Critical couplings of the finite-range well (1 − √r)² in four dimensions, from Birman–Schwinger traces

In the continuum in four dimensions, H = −∇² − g v(r) (ħ = 1, mass ½), with v(r) = (1 − √r)² for r < 1 and v = 0 beyond. Bound states with ℓ = 0 appear at couplings g₁ < g₂ < …. Bound the first two from the sums Tₙ = Σⱼ gⱼ⁻ⁿ, then repeat for ℓ = 1 and for ℓ = 2.

Bounds are rounded outwards (lower ones down, upper ones up). Percentages come from the printed numbers.

At zero energy the radial function is f, with f″ + 3f′/r = −g v f and f(0) = 1. It joins 1/r² at r = 1 when the Jost function D(g) = f(1) + f′(1)/2 vanishes. In f = Σ(−g)ⁿfₙ, with f₀ = 1, the step from v fₙ to fₙ₊₁ turns r^p into r^(p+2)/((p + 2)(p + 4)). With D = Σ(−g)ⁿdₙ, so that dₙ₊₁ = ∫₀¹ r v fₙ dr/2:

v f₀ = 1 − 2√r + r
f₁ = r²/8 − 8r^(5/2)/45 + r³/15
d₁ = 1/4 − 2/5 + 1/6 = 1/60 ≈ 0.01666667
v f₁ = r²/8 − 77r^(5/2)/180 + 197r³/360 − 14r^(7/2)/45 + r⁴/15
f₂ = r⁴/192 − 77r^(9/2)/5265 + 197r⁵/12600 − 56r^(11/2)/7425 + r⁶/720
d₂ = 1/64 − 77/1620 + 197/3600 − 14/495 + 1/180 = 127/1425600 ≈ 0.00008908530
d₃ ≈ 2.320925×10⁻⁷, d₄ ≈ 3.563939×10⁻¹⁰, d₅ ≈ 3.600943×10⁻¹³, d₆ ≈ 2.572851×10⁻¹⁶

Decimals are shown rounded, and later steps use unrounded values. D is the determinant Π(1 − g/gⱼ) of a positive kernel, so T₁ = d₁, T₂ = d₁T₁ − 2d₂, and so on by Newton's identities:

T₂ = 1/3600 − 127/712800 = 71/712800 ≈ 0.00009960718
T₃ = 71/42768000 − 127/85536000 + 1397371/2006916912000 ≈ 8.716422×10⁻⁷
T₄ ≈ 1.452737×10⁻⁸ − 8.873536×10⁻⁹ + 3.868208×10⁻⁹ − 1.425575×10⁻⁹ ≈ 8.096467×10⁻⁹
T₅ ≈ 7.626927×10⁻¹¹, T₆ ≈ 7.211384×10⁻¹³

Positivity means Tₙ^(−1/n) < g₁ < Tₙ₋₁/Tₙ. By Bonferroni's inequalities, the first zero of D cut off at order n is a lower bound for odd n and an upper one for even n. A validated node count gives 105.61000 < g₁ < 105.61001, and brackets give each printed bound's relative error, from the middle of that interval.

n | Tₙ^(−1/n) | Tₙ₋₁/Tₙ | zero at order n
1 | 60 (43%) | none | 60 (43%)
2 | 100.1 (5.2%) | 168 (59%) | none
3 | 104.68 (0.88%) | 114.3 (8.2%) | 98.6 (6.6%)
4 | 105.42 (0.18%) | 107.7 (2.0%) | 106.8 (1.1%)
5 | 105.567 (0.041%) | 106.16 (0.52%) | 105.528 (0.078%)
6 | 105.599 (0.010%) | 105.77 (0.15%) | 105.6147 (0.0044%)

Four traces also define a 2×2 Ritz problem, (T₁ − gT₂)(T₃ − gT₄) = (T₂ − gT₃)², or g² − 1030.256g + 98611.83 = 0. Its roots G₁ ≈ 106.784 and G₂ ≈ 923.47 give g₁ ≤ 106.8, 1.8 times closer than T₃/T₄, and g₂ ≤ 924. Taking G₂⁻⁴ ≈ 1.38×10⁻¹² out of T₄ raises that trace's bound from 105.4207 to g₁ ≥ 105.4252, which removes 2.4% of its error. Taking G₁⁻² ≈ 0.000087698 out of T₂ gives g₂ ≥ 289, which is 21% below the node count's g₂ ≈ 366.97.

For ℓ = 1, the divisor is (p + 2)(p + 6) and D = f(1) + f′(1)/4:
v f₀ = 1 − 2√r + r
f₁ = r²/12 − 8r^(5/2)/65 + r³/21
d₁ = 1/8 − 1/5 + 1/12 = 1/120 ≈ 0.008333333
v f₁ = r²/12 − 113r^(5/2)/390 + 2059r³/5460 − 298r^(7/2)/1365 + r⁴/21
f₂ = r⁴/384 − 226r^(9/2)/29835 + 2059r⁵/245700 − 1192r^(11/2)/285285 + r⁶/1260
d₂ = 1/192 − 113/7020 + 2059/109200 − 149/15015 + 1/504 = 1189/43243200 ≈ 0.00002749565
d₃ ≈ 4.976323×10⁻⁸, d₄ ≈ 5.718725×10⁻¹¹
T₂ = 1/14400 − 1189/21621600 = 25/1729728 ≈ 0.00001445314
T₃ = 5/41513472 − 1189/5189184000 + 15180343/101683790208000 ≈ 4.060210×10⁻⁸
T₄ ≈ 3.383508×10⁻¹⁰ − 3.973985×10⁻¹⁰ + 4.146936×10⁻¹⁰ − 2.287490×10⁻¹⁰ ≈ 1.268969×10⁻¹⁰
Then g² − 2536.785g + 697776.0 = 0, so 297.9 ≤ g₁ ≤ 314 and, from T₃, 494 ≤ g₂ ≤ 2223.

For ℓ = 2, the divisor is (p + 2)(p + 8) and D = f(1) + f′(1)/6:
v f₀ = 1 − 2√r + r
f₁ = r²/16 − 8r^(5/2)/85 + r³/27
d₁ = 1/12 − 2/15 + 1/18 = 1/180 ≈ 0.005555556
v f₁ = r²/16 − 149r^(5/2)/680 + 10567r³/36720 − 386r^(7/2)/2295 + r⁴/27
f₂ = r⁴/640 − 149r^(9/2)/32130 + 10567r⁵/2019600 − 1544r^(11/2)/580635 + r⁶/1944
d₂ = 1/384 − 149/18360 + 10567/1101600 − 386/75735 + 1/972 = 1919/145411200 ≈ 0.00001319706
d₃ ≈ 1.817768×10⁻⁸, d₄ ≈ 1.656805×10⁻¹¹
T₂ = 1/32400 − 1919/72705600 = 13/2908224 ≈ 4.470082×10⁻⁶
T₃ = 13/523480320 − 1919/26174016000 + 355505473/6519083643072000 ≈ 6.049846×10⁻⁹
T₄ ≈ 3.3610254×10⁻¹¹ − 5.8991931×10⁻¹¹ + 1.00987118×10⁻¹⁰ − 6.6272206×10⁻¹¹ ≈ 9.333235×10⁻¹²
Then g² − 4845.603g + 2662000 = 0, so 572 ≤ g₁ ≤ 632 and, from T₃, 782 ≤ g₂ ≤ 4214.

In these two cases node counts give g₁ ≈ 301.14 and 586.65, and g₂ ≈ 677.01 and 1075.9, so g₂/g₁ goes from 3.47 to 2.25 and 1.83. Bargmann's 1/T₁ now falls short of g₁ by 60% and 69%, and T₂^(−1/2) by 13% and 19%. These intervals don't order the second ℓ = 0 level and the first ℓ = 2 level, which the node count puts at g ≈ 366.97 and 586.65.